The mass polarization in the lowest ¹D level of Fe²²⁺, from bounds on energies

Fe²²⁺ has four electrons around a clamped point nucleus of charge Z = 26. In the continuum, H = Σᵢ(pᵢ²/2 − 26/rᵢ) + Σᵢ<ⱼ 1/rᵢⱼ hartree. The sector ¹D has spin 0, L = 2 and even parity, with multiplets at E₁ ≤ E₂ ≤ …. Enclose the mean of A = Σᵢ<ⱼ pᵢ·pⱼ in the exact state at E₁.

Bounds, including those on the percentage change in the shift, are rounded outwards (lower ones down, upper ones up). Widths and that change come from the printed bounds.

Let E(s) be the lowest ¹D level of H + sA. Using the exact state as a trial function for it gives E(s) ≤ E₁ + s⟨A⟩. So an upper bound on E₁ and a lower bound on E(s) confine ⟨A⟩, from below if s > 0 and from above if s < 0. With 320 Gaussians exp(−Σ aᵢⱼ rᵢ·rⱼ) times (uₓ + iu_y)(vₓ + iv_y), with u and v linear in the rᵢ, projected on ¹D, E₁ ≤ −800.88210. That state has ⟨A⟩ = −83.16, which isn't a bound. A separate calculation gives E₁ ≥ −800.885 and E₂ ≥ −763.903.

With T the kinetic energy, (Σpᵢ)² ≥ 0 gives A ≥ −T, and Σ(pᵢ − pⱼ)² ≥ 0 gives A ≤ 3T. The virial theorem has ⟨T⟩ = −E₁, so for free −800.885 ≤ ⟨A⟩ ≤ 2402.655.

Temple's inequality for H + sA needs a lower bound ρ on its second level. The kinetic energy T + sA is at least (1 − s)T for s > 0, and (1 − 3|s|)T for s < 0. By dilation, −763.903 divided by the same factor will do. It sinks to −800.88210 at s = 0.046 and s = −0.015, which limits the steps. We reoptimize the Gaussians for each s, and use the form of the inequality that weights the residual by inverse kinetic energy, in ball arithmetic. The sixth column is the width of E(s)'s enclosure divided by the size of s.
s | ρ | E(s) ≤ | E(s) ≥ | ⟨A⟩ | width per step | seconds
−0.005 | −775.537 | −800.47540 | −800.48174 | ≤ −80.07 | 1.3 | 250
−0.002 | −768.515 | −800.71724 | −800.72206 | ≤ −80.02 | 2.4 | 270
−0.0005 | −765.051 | −800.84061 | −800.84488 | ≤ −74.44 | 8.5 | 280
0.0005 | −764.286 | −800.92377 | −800.92801 | ≥ −91.82 | 8.5 | 250
0.002 | −765.434 | −801.04986 | −801.05422 | ≥ −86.06 | 2.2 | 270
0.005 | −767.742 | −801.30694 | −801.31159 | ≥ −85.90 | 0.93 | 270

The best steps are 0.005 and −0.005, so −85.90 ≤ ⟨A⟩ ≤ −80.07, a width of 0.73% of the kinetic energy. At s = 0 the same inequality gives E₁ ≥ −800.88633, a width of only 0.0042. The upper bounds at s = 0 and ±0.005 bend as −360s², so a step costs about 360|s| + 0.0042/|s|. That is least at |s| = 0.0034, where the two sides add up to 4.9, against the actual 5.8.

To first order a nucleus of mass M shifts the level by ⟨(Σpᵢ)²⟩/2M = (−E₁ + ⟨A⟩)/M. With −800.885 ≤ E₁ ≤ −800.88210, the numerator lies in [714.9, 720.9]. In this level, 1s²2p² at large Z, the momenta are proved to be opposed on average, which takes 9.99 to 10.73% from the shift that reduced masses alone would give.